Ranking 4 shapes of H₇⁶⁺

Shape I: Sites 1–7 are fixed at (0,2,1), (1,1,0), (1,1,2), (1,3,2), (2,0,1), (2,2,3) and (3,1,2), in units of 2.8/√3.
Shape II: Sites 1–7 are fixed at (0,1,1), (0,3,1), (1,0,0), (1,2,0), (1,2,2), (2,1,1) and (3,2,2), in units of 2.8/√3.
Shape III: Sites 1–7 are fixed at (0,1,0), (0,1,2), (1,0,1), (2,1,0), (2,3,0), (2,3,2) and (3,2,1), in units of 2.8/√3.
Shape IV: Sites 1–7 are fixed at (0,1,0), (1,0,1), (1,2,1), (2,1,0), (2,1,2), (3,0,1) and (3,2,1), in units of 2.8/√3.
Each site holds a proton. An electron in ℝ³ has H = −½Δ − Σ Zᵢ/rᵢ in atomic units, Zᵢ being the 7 charges and rᵢ its distances to them. How do I, II, III and IV rank by the ground energy E, and by E + U with the nuclear repulsion U?

Bounds are rounded outwards (lower ones down, upper ones up). Differences and the percentage come from the printed bounds.

First, each one's point group, its repulsion, and the upper bound from an atomic orbital exp(−Zᵢrᵢ) on the best site:
I (C₃v): U = 9/2.8 + 3/√(31.36/3) + 6/√(62.72/3) + 3/√(86.24/3) is in [6.0139, 6.0140]. Site 3 feels the potential 3/2.8 + 3/3.23 ≈ 2.00, and gives E ≤ −2.47.
II (C₁): U = 9/2.8 + 5/√(31.36/3) + 3/√(62.72/3) + 3/√(86.24/3) + 1/5.6 is in [6.1549, 6.1550]. Site 6 feels the potential 4/2.8 + 1/3.23 + 1/4.57 ≈ 1.96, and gives E ≤ −2.43.
III (Cs): U = 6/2.8 + 4/√(31.36/3) + 5/√(62.72/3) + 4/√(86.24/3) + 2/5.6 is in [5.5767, 5.5768]. Site 4 feels the potential 2/2.8 + 2/3.23 + 2/4.57 ≈ 1.77, and gives E ≤ −2.25.
IV (Cs): U = 10/2.8 + 6/√(31.36/3) + 3/√(62.72/3) + 2/√(86.24/3) is in [6.4563, 6.4564]. Site 4 feels the potential 4/2.8 + 2/3.23 ≈ 2.05, and gives E ≤ −2.52.

By Lieb's monotonicity theorem, E can't fall if none of the 21 distances shrinks.
E(IV) ≤ E(II): sending IV's sites 1–7 to II's 2, 4, 5, 1, 6, 3, 7 stretches R₄₇ from 2.8 to 5.36 and R₆₇ from 3.23 to 5.6.

Write E = −k²/2. Relative to −½Δ + k²/2, each k/rᵢ has the eigenvalue 1/n on the nth shell of Sturmians (hydrogen orbitals with exponent k) about its site. Raising these to 1/(N+1) past shell N can only strengthen the attraction, and dropping them only weaken it, so finite matrices enclose E (Birman–Schwinger). The table has these enclosures, and how many of the 6 pairs they order.
N | I | II | III | IV | by E | by E+U | time
2 | [−4.52, −1.35] | [−4.52, −1.43] | [−4.52, −1.25] | [−4.52, −1.48] | 0 | 0 | 70 ms
4 | [−2.78, −2.21] | [−2.86, −2.33] | [−2.69, −2.00] | [−2.92, −2.46] | 0 | 0 | 0.1 s
6 | [−2.644, −2.570] | [−2.739, −2.653] | [−2.48, −2.34] | [−2.820, −2.760] | 6 | 5 | 0.3 s
8 | [−2.627, −2.599] | [−2.723, −2.697] | [−2.450, −2.414] | [−2.807, −2.785] | 6 | 6 | 1.6 s

With the best bounds above, the differences in E are II − IV in [0.062, 0.110], I − II in [0.070, 0.124] and III − I in [0.149, 0.213]. So IV < II < I < III. The widest enclosure is 11% of the least difference between IV and III, 0.335. The single orbitals wrongly put I below II. The differences in E + U are I − III in [0.224, 0.289], II − I in [0.016, 0.072] and IV − II in [0.191, 0.240]. So III < I < II < IV.